Heat-bath dynamics of the paths of a 3-state Markov chain

A doubly infinite sequence of the letters a, b, c is a stationary Markov chain, whose transition matrix is [[3,2,1], [1,1,4], [2,3,1]]/6. At rate 1 each site is redrawn given all the others. Bound the generator's gap Δ in equilibrium.

All bounds are rounded outwards (lower ones down, upper ones up). The percentage width comes from the printed bounds, as does the percentage after “at least”, which is rounded down.

Minus the generator is H = Σhᵢ, with projectors hᵢ = 1 − (conditional average over site i). In each context, with a dot for that site, the odds of a:b:c are
9:2:2 in a·a
6:2:3 in a·b
3:8:1 in a·c
3:1:8 in b·a
2:1:12 in b·b
1:4:4 in b·c
6:3:2 in c·a
4:3:3 in c·b
2:12:1 in c·c

Path coupling gives Δ ≥ κ if a one-site difference between two copies always heals faster, by κ, than it spreads. The difference heals at rate 1, and spreads at the total variation by which it shifts a neighbour's law. When the site beyond is a, b, c, that is:
difference | left | right | worst total
a/b | 21/143, 2/15, 8/55 | 20/39, 29/55, 13/36 | 482/715
a/c | 20/39, 13/36, 29/55 | 21/143, 8/55, 2/15 | 482/715
b/c | 16/33, 17/45, 1/2 | 16/33, 1/2, 17/45 | 1
So κ = 1 − 1 = 0, which fails.

H² is H plus anticommutators, and only nearby ones can be negative. They obey {hᵢ,hⱼ} ≥ −c(hᵢ + hⱼ), with c the largest canonical correlation below 1 between the two sites, given the rest. The leading cases, one for each nonzero value:
context | joint weights | c²
a··a | [[27,6,6], [6,2,16], [6,3,2]] | 184041x² − 50275x + 729 = 0, x = 0.258
a··b | [[18,6,9], [4,2,24], [4,3,3]] | 943800x² − 263605x + 3888 = 0, x = 0.264
a··c | [[9,24,3], [2,8,8], [2,12,1]] | 308880x² − 60539x + 864 = 0, x = 0.180
b··b | [[6,2,3], [2,1,12], [16,12,12]] | 12375x² − 2500x + 36 = 0, x = 0.186
b··c | [[3,8,1], [1,4,4], [8,48,4]] | 32400x² − 5041x + 64 = 0, x = 0.142
c··b | [[12,4,6], [6,3,36], [4,3,3]] | 302500x² − 86425x + 1296 = 0, x = 0.270
So c ≤ 0.52: H² ≥ (1 − 2c)H has coefficient −1/25 and fails.

The transfer matrix on a, b, c is [[3,2,1], [1,1,4], [2,3,1]]/6. From (x − 1)(12x² + 2x − 1) = 0 its top eigenvalue is 1, with eigenvector (1, 1, 1). So P(aa) = 1/6, P(ab) = 1/9, P(ac) = 1/18, P(ba) = 1/18, P(bb) = 1/18, P(bc) = 2/9, P(ca) = 1/9, P(cb) = 1/6, P(cc) = 1/18.

Upper bounds. A test function Σₓe^(ikx)uₓ gives Δ ≤ f/S, its Dirichlet form over its variance, per site. Below, [w] is 1 where the string w occurs and 0 elsewhere. For u = [b] − [c] at k = π, f sums probability × rate × |change|² over one direction of each move that contributes: a(b→a)a 1/54 × 9/13 × 1; a(b→a)b 1/54 × 6/11 × 1; a(b→a)c 2/27 × 1/4 × 1; a(c→a)a 1/54 × 9/13 × 1; a(c→a)b 1/36 × 6/11 × 1; a(c→a)c 1/108 × 1/4 × 1; a(c→b)a 1/54 × 2/13 × 4; a(c→b)b 1/36 × 2/11 × 4; a(c→b)c 1/108 × 2/3 × 4; b(b→a)a 1/108 × 1/4 × 1; b(b→a)b 1/108 × 2/15 × 1; b(b→a)c 1/27 × 1/9 × 1; b(c→a)a 2/27 × 1/4 × 1; b(c→a)b 1/9 × 2/15 × 1; b(c→a)c 1/27 × 1/9 × 1; b(c→b)a 2/27 × 1/12 × 4; b(c→b)b 1/9 × 1/15 × 4; b(c→b)c 1/27 × 4/9 × 4; c(b→a)a 1/36 × 6/11 × 1; c(b→a)b 1/36 × 2/5 × 1; c(b→a)c 1/9 × 2/15 × 1; c(c→a)a 1/54 × 6/11 × 1; c(c→a)b 1/36 × 2/5 × 1; c(c→a)c 1/108 × 2/15 × 1; c(c→b)a 1/54 × 3/11 × 4; c(c→b)b 1/36 × 3/10 × 4; c(c→b)c 1/108 × 4/5 × 4. S is the Fourier sum of the covariances at all distances. The best few distinct bounds from each length of string, with k the best multiple of π/2 or π/3 for each u:
u | mean | covariance at distance 0, 1, … | k | S | f | Δ ≤
[a] | 1/3 | 2/9, 1/18, 1/108 | 0 | 14/39 | 0.1804 | 0.503
[b] | 1/3 | 2/9, −1/18, 1/36 | π | 34/81 | 0.155 | 0.370
[a] − [b] | 0 | 2/3, 1/18, 5/108 | 0 | 34/39 | 0.516 | 0.592
[b] − [c] | 0 | 2/3, −5/18, 11/108 | π | 14/9 | 0.440 | 0.283
[bc] | 2/9 | 14/81, −4/81, 2/81 | π | 254/729 | 68/405 | 306/635
[cb] | 1/6 | 5/36, −1/36, 1/36 | π | 89/324 | 139/990 | 0.512
[aaa] | 1/12 | 11/144, 5/144, 1/72 | 0 | 341/1872 | 0.1615 | 0.887
[bcb] | 1/9 | 8/81, −1/81, 2/81 | π | 142/729 | 0.11203 | 0.576
Optimizing u on 2, 3, 4, 5 sites (6, 18, 54, 162 parameters, 0.2 s) gives Δ ≤ 0.2828, 0.2826, 0.2826, 0.2826 at k = π.

Lower bounds. Let εₘ be the least nonzero level of m consecutive terms with the worst fixed boundary. Terms more than 1 apart commute, so their products are ≥ 0, and ‖h‖ ≤ 1. Squaring the block and adding its translates, as Knabe did, then gives Δ ≥ (mεₘ − 1)/(m − 1). Gosset and Mozgunov's weights j(m + 1 − j) on the terms give (35/32)(ε₅ − 1/7) at m = 5. A semidefinite program also finds a γ for which H² − γH splits into positive m-term pieces and positive distant products, so Δ ≥ γ.
m | largest matrix | εₘ ≥ | that boundary | Knabe | Gosset–Mozgunov | unknowns in the program | γ | seconds
2 | 9 | 0.4805 | c…b | none | none | 27 | 0.2744 | 0.05
3 | 27 | 0.4292 | c…b | 0.1438 | 0.179 | 324 | 0.2798 | 0.1
4 | 81 | 0.3735 | c…b | 0.164 | 0.206 | – | not run | 0.04
5 | 243 | 0.3508 | c…b | 0.1885 | 0.227 | – | not run | 0.3

So 0.2798 ≤ Δ ≤ 0.2826, a width of 0.99% of the upper bound. The level ε₅ exceeds Δ by at least 24%.